Testing the textbook uncertainty estimate for a cubic-plus-quartic potential on the line

(a) A particle on the line has H = −d²/dx² + V with V = x⁴/2 − |x|³/2 (ħ²/2m = 1). E₀ is its lowest energy among odd states. The kinetic energy here is at least (9/4)/⟨x²⟩. Let C be the minimum over s > 0 of F = 9/(4s²) + V(s). Prove or refute the claim E₀ ≥ C.
(b) As in (a), with V = 2x⁴ − |x|³/2.

Bounds, including those on C, are rounded outwards (lower ones down, upper ones up). Gaps and percentages come from the rounded numbers as printed.

(a) Writing ψ = xf(|x|) makes f a radial function in 3 dimensions, with ∇²f = f″ + 2f′/x and weight x². Below, x stands for |x|.

Jensen's inequality would settle it if V were convex in x², but −x³/2 is concave in it. Here F = s⁴/2 − s³/2 + 9/(4s²), and
  s²(F − 41/25) = s⁶/2 − s⁵/2 − 41s²/25 + 9/4 = (s − 4/3)²(s⁴/2 + 5s³/6 + 4s²/3 + 56s/27 + 1054/2025) + (s − 776/675)² + 5521/1822500 ≥ 0
while F(4/3) = 128/81 − 32/27 + 81/64 = 8609/5184 < 1.661. So C is at most that, and at least 41/25 = 1.64.

For real W(x), integrating ‖f′ + Wf‖² by parts gives H = A†A + U, with A = d/dx + W and U = V + div W − W², where div W = W′ + 2W/x (it is enough to treat f that vanish near x = 0). As A†A ≥ 0, E₀ ≥ inf U, and a number lies under U if the difference can be written with no negative term. With W = bx² + a, U = (1/2 − b²)x⁴ − x³/2 − 2abx² + 4bx − a² + 2a/x, and inf U is largest near a = 0.329 and b = 0.565. For W = 23x²/40 + 3/10,
  div W = 23x/10 + 3/(5x) and W² = 529x⁴/1600 + 69x²/200 + 9/100
  U = 271x⁴/1600 − x³/2 − 69x²/200 + 23x/10 − 9/100 + 3/(5x)
  x(U − 31/15) = 271x⁵/1600 − x⁴/2 − 69x³/200 + 23x²/10 − 647x/300 + 3/5 = (x − 2/3)²[(x − 2)²(271x/1600 + 2297/9600) + (21/128)(x − 54/35)²] + (5/189)(x − 1/5)² ≥ 0
so E₀ ≥ 31/15 > 2.066. That exceeds C, so the claim is true here.

Upper bound. The mean energy of any trial state is at least E₀. The state f = e^(−a²x²/2) has ⟨xⁿ⁺²⟩/⟨xⁿ⟩ = (n + 3)/(2a²) and ⟨x⟩ = 2/(√π·a), and kinetic energy 3a²/2. So ⟨H⟩ = 3a²/2 + 15/(8a⁴) − 2/(√π·a³), which has a minimum near a = 1.05, and a = 1 gives E₀ ≤ 3/2 + 15/8 − 2/√π = 27/8 − 2/√π < 2.247.

So 2.066 ≤ E₀ ≤ 2.247, a gap of 8.2% of the height above the bottom of the well (2.22). Numerically (uncertified) E₀ ≈ 2.1629. On the same scale the lower bound misses it by 4.4%, and the upper by 3.8%. C ≈ 1.6593 lies below the numerical E₀ by 23% of that scale.

(b) Jensen's inequality would settle it if V were convex in x², but −x³/2 is concave in it. Here F = 2s⁴ − s³/2 + 9/(4s²), and
  s²(F − 73/20) = 2s⁶ − s⁵/2 − 73s²/20 + 9/4 = (s − 19/20)²(2s⁴ + 33s³/10 + 893s²/200 + 22021s/4000 + 5697/3200) + (s − 4/5)² + 22569s/1600000 + 4183/1280000 ≥ 0
while F(9/10) = 6561/5000 − 729/2000 + 25/9 < 3.726. So C is at most that, and at least 73/20 = 3.65.

With W = bx² + a, U = (2 − b²)x⁴ − x³/2 − 2abx² + 4bx − a² + 2a/x, and inf U is largest near a = 0.619 and b = 1.32. For W = 13x²/10 + 3/5,
  div W = 26x/5 + 6/(5x) and W² = 169x⁴/100 + 39x²/25 + 9/25
  U = 31x⁴/100 − x³/2 − 39x²/25 + 26x/5 − 9/25 + 6/(5x)
  x(U − 49/12) = 31x⁵/100 − x⁴/2 − 39x³/25 + 26x²/5 − 1333x/300 + 6/5 = (x − 2/3)²[(x − 2)²(31x/100 + 23/150) + (x − 4/3)² + 57x/400 + 139/450] + 101x³/1200 + 23x²/2700 ≥ 0
so E₀ ≥ 49/12 > 4.083. That exceeds C, so the claim is true here.

Upper bound. The state f = e^(−a²x²/2) has ⟨xⁿ⁺²⟩/⟨xⁿ⟩ = (n + 3)/(2a²) and ⟨x⟩ = 2/(√π·a), and kinetic energy 3a²/2. So ⟨H⟩ = 3a²/2 + 15/(2a⁴) − 2/(√π·a³), which has a minimum near a = 1.43, and a = 7/5 gives E₀ ≤ 147/50 + 9375/4802 − 250/(343√π) < 4.482.

So 4.083 ≤ E₀ ≤ 4.482, a gap of 9.0% of the height above the bottom of the well (4.41). Numerically (uncertified) E₀ ≈ 4.4082. On the same scale the lower bound misses it by 7.4%, and the upper by 1.7%. C ≈ 3.6925 lies below the numerical E₀ by 16% of that scale.